A Delsarte–Yudin test of the harmonic frame {0, 1, 3, 8, 12, 18} modulo 31 as a ground state of 1/r⁴ on ℂP⁵

N = 31 pure states of a system with 6 levels act as classical particles. Unit vectors x and y have the distance r = √(1 − |⟨x,y⟩|²). The energy E sums 1/r⁴ over all 465 pairs, and E₀ is its minimum. The candidate is the states with amplitudes ω^(ja)/√6, where ω = exp(2πi/31), a runs over 0, 1, 3, 8, 12, 18, and j = 0, …, 30.

Bounds are rounded outwards (lower ones down, upper ones up).

Among the a, the differences 1, 2, …, 15 modulo 31 occur 1, 1, 1, 1, 1, 1, 1, 1, 1, 1, 1, 1, 1, 1, 1 times. So |Σ ω^(ja)|² = 5, 5, 5, 5, 5, 5, 5, 5, 5, 5, 5, 5, 5, 5, 5 for j = 1, …, 15, and dividing by 36 gives the squared overlaps.

With t = |⟨x,y⟩|², a pair has f(t) = 1/(1 − t)². The zonal polynomials of ℂP⁵ are P₁ = (6t − 1)/5, P₂ = (28t² − 14t + 1)/15, P₃ = (120t³ − 108t² + 24t − 1)/35, … Decimals are calculated from unrounded values, and then rounded.
t | partners n | f | P₁ | P₂ | P₃
5/36 | 30 | 1296/961 | −1/30 | −131/4860 | 1111/68040
So E/N = ½ Σ n f = 19440/961. The candidate's structure factors S_k = 1 + Σ n P_k are S₁ = 0, S₂ = 31/162, S₃ = 3379/2268, so it's a 1-design. Any configuration's S_k are sums of squares, and for h = Σ c_k P_k,
2E/N = 31c₀ − h(1) + Σ n (f − h) + Σ_(k≥1) c_k S_k.
A bound needs h ≤ f and c₁, c₂, … ≥ 0.

Equality needs h to touch f at the candidate's value of t, tangentially. That takes degree 1, which the design's strength covers. At t = 5/36, f = 1296/961 and f′ = 93312/29791, so the tangent is h = 42768/29791 + (77760/29791) P₁. The slack f − h = (1296/29791)(t − 5/36)²(103 − 72t)/(1 − t)² is nonnegative on [0, 1).

Hence E₀/N ≥ (31c₀ − h(1))/2 = (31 × 42768/29791 − 3888/961)/2. Both slack sums vanish exactly on the candidate, so it is a ground state, and 20.22892 ≤ E₀/N ≤ 20.22893. Newton's products have no negative coefficient on P₁, P₂, …, so the proof works for every f with nonnegative derivatives: the candidate is universally optimal in Cohn and Kumar's sense.